Building a superpotential for a Gaussian shell in two dimensions, one function at a time

In the continuum in two dimensions, H = −∇² + V(r) (ħ = 1, mass ½), with V(r) = −40e^(−(r − 5)²). Bound the lowest level E with m = 0 and with |m| = 1 by factorizing H. Errors are relative to the binding energy.

Bounds are rounded outwards (lower ones down, upper ones up). Errors come from the printed numbers, unless stated otherwise.

For m = 0 and any φ(r), let A = d/dr − 1/(2r) + φ. On reduced radial functions H = A†A + L, where L = V + φ′ + φ/r − φ², so E ≥ inf L (Barta), as A†A ≥ 0. If the solution of Au = 0 has a finite norm and energy, it gives the upper bound ⟨L⟩. Maximizing inf L is a convex problem. Of 27 candidate terms, each step adds the one that does best and can be rounded and proved in interval arithmetic, with near ties going to the shorter formula. A few of the others, picked by rank, are compared with it, using unrounded and uncertified optima. The tables give each step's bounds, L at a few radii, and the time to round and prove the lower bound. Errors are measured from the middle of the node count's interval.

1. Alone, a constant leaves an error of 17%. Using r e^(−0.25r²) instead would make it about the same, and using r e^(−r) instead would make it about the same. With φ = 0.1, L = 0.1/r − 0.01 − 40e^(−(r − 5)²) ≥ −40, tightest at r ≈ 5.0. Here u = √r exp(−0.1r).
2. Adding r e^(−0.5r) removes 29% of the error. That gain would be 68% as large with r e^(−0.04r²), under 1% with 1/(5 + r) and under 1% with 1/r. With φ = 6 − 15r e^(−0.5r), L = 6/r − 36 − 30e^(−0.5r) + 187.5r e^(−0.5r) − 40e^(−(r − 5)²) − 225r²e^(−r) ≥ −38.3, tightest at r ≈ 5.0. Here u = √r exp(−6r − 60e^(−0.5r) − 30r e^(−0.5r)).
3. Adding r/(4 + r²) removes 14% of the error. That gain would be 88% as large with e^(−0.05r), 45% with r e^(−0.2r) and under 1% with 1/r. The constant drops out. With φ = −38r e^(−0.5r) + 89r/(4 + r²), L = −76e^(−0.5r) + 19r e^(−0.5r) + 178/(4 + r²) − 40e^(−(r − 5)²) − 1444r²e^(−r) + 6764r²e^(−0.5r)/(4 + r²) − 8099r²/(4 + r²)² ≥ −37.7, tightest at r ≈ 5.0.

A validated node count gives −34.07 < E < −34.06.
step | lower | error | upper | error | L(4) | L(4.7) | L(5) | L(5.3) | L(6) | time
1 | −40 | 17% | −5.1 | 85% | −14.7 | −36.5 | −40.0 | −36.5 | −14.7 | 7 ms
2 | −38.3 | 12% | −30.6 | 10% | −17.7 | −35.3 | −38.2 | −34.9 | −15.3 | 20 ms
3 | −37.7 | 11% | −31.8 | 6.6% | −20.6 | −35.2 | −37.7 | −34.3 | −16.4 | 30 ms

Refitting without one term multiplies the final unrounded error by 1.7 (r e^(−0.5r)) and 1.7 (r/(4 + r²)).

For |m| = 1, L = V + φ′ + 3φ/r − φ².

1. Alone, a constant leaves an error of 18%. Using r/√(400 + r²) instead would make it about the same, and using r/(400 + r²) instead would make it about the same. With φ = 0.3, L = 0.9/r − 0.09 − 40e^(−(r − 5)²) ≥ −40, tightest at r ≈ 5.0. Here u = r^(3/2) exp(−0.3r).
2. Adding r e^(−0.5r) removes 30% of the error. That gain would be 68% as large with r e^(−0.04r²). With φ = 6 − 14r e^(−0.5r), L = 18/r − 36 − 56e^(−0.5r) + 175r e^(−0.5r) − 40e^(−(r − 5)²) − 196r²e^(−r) ≥ −38.2, tightest at r ≈ 5.0. Here u = r^(3/2) exp(−6r − 56e^(−0.5r) − 28r e^(−0.5r)).
3. Adding 1/(20 + r) removes 12% of the error. That gain would be 99% as large with e^(−0.05r). With φ = −6 − 24r e^(−0.5r) + 403/(20 + r), L = −18/r − 36 + 1209/(r(20 + r)) + 4836/(20 + r) − 96e^(−0.5r) − 276r e^(−0.5r) − 40e^(−(r − 5)²) − 162812/(20 + r)² + 19344r e^(−0.5r)/(20 + r) − 576r²e^(−r) ≥ −37.7, tightest at r ≈ 2.0 and 5.0.

A validated node count gives −34.03 < E < −34.02.
step | lower | error | upper | error | L(4) | L(4.7) | L(5) | L(5.3) | L(6) | time
1 | −40 | 18% | −9.1 | 73% | −14.6 | −36.5 | −39.9 | −36.5 | −14.7 | 10 ms
2 | −38.2 | 12% | −30.9 | 9.2% | −16.5 | −35.0 | −38.2 | −35.1 | −15.7 | 30 ms
3 | −37.7 | 11% | u ∉ L² | – | −18.7 | −34.6 | −37.6 | −34.7 | −17.2 | 70 ms

These factorizations alone put the excitation energy below 7.